The 4fσ level of AlHe¹⁴⁺ at R = 0.8 bohr

An electron in ℝ³ has H = −½Δ − 13/r_A − 2/r_B in atomic units, with A and B fixed 0.8 apart. In ξ = (r_A+r_B)/0.8 and η = (r_B−r_A)/0.8, 4fσ has axial angular momentum m = 0, no node in ξ and 3 nodes in η. We enclose the 4fσ eigenvalue E.

Bounds are rounded outwards (lower ones down, upper ones up). Gaps and percentages come from the printed numbers, unless stated otherwise.

At R = 0 the level is the 4f state of charge 15, at −225/32. 1sσ, 2pσ, 3dσ and 4fσ never cross, so at large R they end at −169/2 (n = 1 on A), −169/8 (n = 2 on A), −169/18 (n = 3 on A) and −169/32 (n = 4 on A), 4fσ with parabolic numbers n₁ = 0, n₂ = 3. The united-atom series −225/32 − (65/112)R² estimates −7.40, without proof.

With E = −(25/8)p², 2r_Ar_B(H−E) splits into
X = −∂(ξ²−1)∂ + p²(ξ²−1) − 12ξ on ξ > 1 and Y = −∂(1−η²)∂ + p²(1−η²) − 8.8η on |η| < 1.
Let α be X's lowest eigenvalue, and β Y's fourth. Both grow with p, and they cancel at the p of 4fσ. So any p and λ with α ≥ λ ≥ −β prove E ≥ −(25/8)p², and the reverse inequalities prove the reverse.

For a lower bound take p = 1.565 and λ = −14, and put ν = 12/2p = 1200/313 and x = 3.13(ξ−1). Expand in Laguerre functions, f = e^(−x/2) Σ cₖLₖ(x). X is the diagonal 6.26(k+1/2) − ν(ν−1) − 12, plus D†D with D = x d/dx + x/2 − 887/313. D†D is a sum of squares that link neighbouring k. Dropping the squares that reach k ≥ 3 can only lower X + 14. It leaves a diagonal tail ≥ 13.0 and this form, exact in the proof and rounded here:
−5.735c₀² + 0.5253c₁² + 6.785c₂² + (2.834c₀ + c₁)² + (1.834c₁ + 2c₂)².
Gaussian elimination, here and below on the exact form, gives the pivots 2.30 (c₀), 1.39 (c₁), 1.11 (c₂). Each negative one counts an eigenvalue under λ, and with no negative pivot, α ≥ −14.

On series Σ (2l+1)uₗPₗ(η) of Legendre polynomials, Y − 14 has the form Σ [(2l+1)(l²+l−22.8)uₗ² + 8.8(l+1)(uₗ−uₗ₊₁)² + 2.449225(l+1)(l+2)(uₗ−uₗ₊₂)²/(2l+3)]. Dropping the squares that reach l ≥ 7 leaves a tail ≥ 33.2 and this symmetric 7×7 band matrix:
l | diagonal | to l+1 | to l+2 | pivot
0 | −12.37 | −8.8 | −1.633 | −12.4
1 | −33.06 | −17.6 | −2.939 | −26.8
2 | −34.17 | −26.4 | −4.199 | −23.9
3 | −5.618 | −35.2 | −5.443 | 20.1
4 | 64.88 | −44 | −6.680 | 18.1
5 | 181.4 | −52.8 | – | 28.2
6 | 309.1 | – | – | 122
With 3 negative pivots, β ≥ 14 and E ≥ −(25/8)(1.565)² ≥ −7.66.

For an upper bound keep every square, but set the coefficients with k ≥ 3 or l ≥ 7 to zero, which can only raise α and β. At p = 1.55, λ = −14.05 and ν = 120/31, X + 14.05 gives
−5.963c₀² + 0.2366c₁² + 6.437c₂² + (2.871c₀ + c₁)² + (1.871c₁ + 2c₂)² + (0.8710c₂)²,
which is about −1.1 at (c₀, c₁, c₂) = (4, −3, 1), so α < −14.05. Y − 14.05 gives Σ [(2l+1)(l²+l−22.85)uₗ² + 8.8(l+1)(uₗ−uₗ₊₁)² + 2.4025(l+1)(l+2)(uₗ−uₗ₊₂)²/(2l+3)]:
l | diagonal | to l+1 | to l+2 | pivot
0 | −12.45 | −8.8 | −1.602 | −12.4
1 | −33.27 | −17.6 | −2.883 | −27.0
2 | −34.53 | −26.4 | −4.119 | −24.3
3 | −6.128 | −35.2 | −5.339 | 19.2
4 | 64.22 | −44 | −6.552 | 14.7
5 | 188.6 | −52.8 | – | −0.993
6 | 378.9 | – | – | 6227
With 4 negative pivots, β < 14.05 and E < −7.50.

Keeping N Laguerre and L Legendre terms, and tuning p, gives these bounds on E. The spreads are the distances between the two bounds on α, and on β, at the true p.
N | L | α spread | β spread | lower | upper | gap/(−E) | time
0 | 0 | – | – | −66.1 | none | – | 8 ms
2 | 5 | 1 | 1 | −9.05 | −6.96 | 28% | 10 ms
3 | 7 | 0.03 | 0.02 | −7.599 | −7.561 | 0.50% | 10 ms
4 | 9 | 1×10⁻⁵ | 2×10⁻⁵ | −7.571264 | −7.571238 | 0.00034% | 9 ms
5 | 11 | 2×10⁻⁷ | 5×10⁻⁹ | −7.57124324 | −7.57124308 | 2.1×10⁻⁶% | 9 ms
The first row, with no squares, solves 2p + 6/p − 36/p² = 8.8. With long cuts but one whole group of squares omitted, the bound is −25.9 without 8.8(1−η) (242% too low), −11.7 without D†D (55% too low) and −8.60 without p²(1−η²) (14% too low). The estimate −7.40 was 2.3% too high.

Uncertified, the eigenfunctions of X and Y for 4fσ have ⟨ξ⟩ = 2.089, ⟨ξ²⟩ = 4.933, ⟨η⟩ = −0.206 and ⟨η²⟩ = 0.541. So ⟨1/r_A⟩ = (5/2)(2.089 − 0.206)/(4.933 − 0.541) = 1.07, ⟨1/r_B⟩ = (5/2)(2.089 + 0.206)/(4.933 − 0.541) = 1.31. Their unrounded values give ⟨−½Δ⟩ = 8.98 and, by the virial theorem, dE/dR = −1.8.

Changing B's charge at R = 0.8, cuts that reach a gap of 0.01% before rounding give:
Z_B | p | N | L | E
0 | 1.3 | 4 | 8 | [−5.2817, −5.2812]
0.5 | 1.4 | 4 | 8 | [−5.7969, −5.7963]
1 | 1.4 | 4 | 8 | [−6.3489, −6.3483]
1.5 | 1.5 | 4 | 8 | [−6.9398, −6.9392]
2 | 1.6 | 4 | 8 | [−7.5719, −7.5712]
2.5 | 1.6 | 4 | 8 | [−8.2469, −8.2462]
3 | 1.7 | 4 | 8 | [−8.9666, −8.9658]